Delsarte–Yudin and Cohn–Woo three-point bounds for 33 axes on ℝP⁵ with the frame potential (1 − r²)⁵

N = 33 undirected axes in ℝ⁶ act as classical particles. Two at an angle θ have the distance r = sin θ. The energy E sums (1 − r²)⁵ over all 528 pairs, and E₀ is its minimum.

Bounds are rounded outwards (lower ones down, upper ones up). The percentages that pairs and triples leave or close come from the printed bounds, and shares of the slack are rounded so that they add up.

With t = cos²θ, a pair has f(t) = t⁵. The zonal polynomials of ℝP⁵ are P₁ = (6t − 1)/5, P₂ = (80t² − 48t + 3)/35, P₃ = (112t³ − 120t² + 30t − 1)/21, P₄ = (2304t⁴ − 3584t³ + 1680t² − 240t + 5)/165, … By the addition theorem, each structure factor S_k = 1 + (2/33) Σ_pairs P_k(t) is a sum of squares. For h = Σ c_k P_k,
E = 544.5 c₀ − 16.5 h(1) + Σ_pairs (f − h) + 16.5 Σ_(k≥1) c_k S_k,
so E₀ ≥ 544.5 c₀ − 16.5 h(1) if h ≤ f and c₁, c₂, … ≥ 0.

Where should h touch f? The uniform moments are ⟨t^j⟩ = 1/6, 1/16, 1/32, … If S₁ to S_m vanished, a particle's 32 partners would have Σ t^j = 33⟨t^j⟩ − 1 = 9/2, 17/16, 1/32, … up to j = m. Rule m, the Gauss or Radau quadrature for these sums, puts w partners at each root t of a polynomial. As f's derivatives are nonnegative, its Hermite interpolant there is an h ≤ f. Each has c_k ≥ 0, and proves E₀ ≥ 16.5 Σ w f. The last column is the rule's own 1 + Σ w P_(m+1)(t), which no real configuration can make negative. All entries are calculated from the unrounded t and w.
m | polynomial | t (w) | f(t) | lower bound | S_(m+1)
1 | 64t − 9 | 0.141 (32) | 5.499×10⁻⁵ | 0.029 | −0.98
2 | t(72t − 17) | 0 (12.94), 0.236 (19.06) | 0, 0.0007338 | 0.2307 | 1.2
At m = 3, 320t² + 88t − 23 has a root outside (0, 1). Rule 2 has S₄ = 1.6, S₅ = 0.22, S₆ = 1.5, S₇ = 0.91, S₈ = 0.90, and nothing negative up to k = 14, so by duality those degrees add nothing.

For an explicit h of degree 2, round the nodes to 0, 0.25, 0.25 (doubled where h is tangent). Calculated unrounded and shown to 7 decimals, f's divided differences are
order 0: 0, 0.0009766, 0.0009766
order 1: 0.0039063, 0.0195313
order 2: 0.0625
h = 0.0039063t + 0.0625t(t − 0.25)
= −0.0117188t + 0.0625t²
= 0.0019531 + 0.0214844 P₁ + 0.0273438 P₂.
Here f − h = t(t − 0.25)² f⁽³⁾(ξ)/6 ≥ 0, h(1) = 0.0507813 and E₀ ≥ 0.225.

Could real particles follow rule 2? Call its shells A, B. The polynomials ℓ_a = Σ ℓ_ak P_k that are 1 on shell a and 0 on the others are 0.2941 − 3.5294 P₁, 0.7059 + 3.5294 P₁. Sums of their products would be uniform averages, so a pair in shell c, at t, would carry 33 Σ ℓ_ak ℓ_bk P_k(t)/n_k − ℓ_a(1)δ_bc − ℓ_b(1)δ_ac triangles with the other sides a and b, where n_k = 1, 20 counts harmonics. The table uses the unrounded t and ℓ.
ab on c | Gram determinant (best signs) | count
AA on A | 1 | 5.215
AB on A | 0.764 | 6.727
BB on A | 0.528 | 12.332
AA on B | 0.764 | 4.567
AB on B | 0.528 | 8.374
BB on B | 0.521 | 9.685
The counts aren't all integers.

For three distinct particles x, y, z let u = x·y, v = x·z, p = y·z − uv and q = (1 − u²)(1 − v²). The zonal polynomials of the azimuths about x become Q₀ = 1, Q₁ = p, Q₂ = (5p² − q)/4, Q₃ = (7p³ − 3pq)/4, Q₄ = (21p⁴ − 14p²q + q²)/8, Q₅ = (33p⁵ − 30p³q + 5pq²)/8, … Averaged over triples, for i, j of the parity of k, M_k[i, j] = 31⟨u^i v^j Q_k⟩ + ⟨u^(i+j) (1 − u²)^k⟩ is positive semidefinite, by the same addition theorem, and the Gram determinant requires q ≥ p². A semidefinite program adds this up to total degree D, and interval arithmetic verifies its bound (D = 24 lost precision and is left out).
D | moments | nearest shells t (w) with w > 0.06, uncertified | lower bound | seconds
8 | 14 | 0 (12.9), 0.24 (19.1) | no gain | 0.2
12 | 33 | 0 (12.9), 0.24 (19.1) | no gain | 0.6
16 | 63 | 0 (12.9), 0.24 (19.1) | no gain | 2.7
20 | 107 | 0.0003 (3.1), 0.004 (10.2), 0.24 (18.7) | 0.2365 | 6.5

The best of 1000 numerical descents has, numerically, 7 kinds of site, with t from 0 to 0.311. Its verified energy gives 0.2365 ≤ E₀ ≤ 0.2828. Pairs alone leave 18% of the upper bound. Triples close 0% of that at D = 8, 0% at D = 12, 0% at D = 16 and 11.1% at D = 20, leaving 16%.

At D = 20, S₁ to S₄ are 0, 0, 1.2, 1.6 in the relaxed optimum (where 0 means under 10⁻⁴) and 0.025, 0.073, 1.1, 1.7 in the trial. On the trial, the certificate's slack comes from M₂ (38%), M₃ (27%), M₈ (14%), penalized triangles (7%), M₁ (6%) and smaller terms (8%). No pair's slack can exceed the gap, so interval bounds on it show that a ground state has every r in [0, 0.14] or [0.33, 1].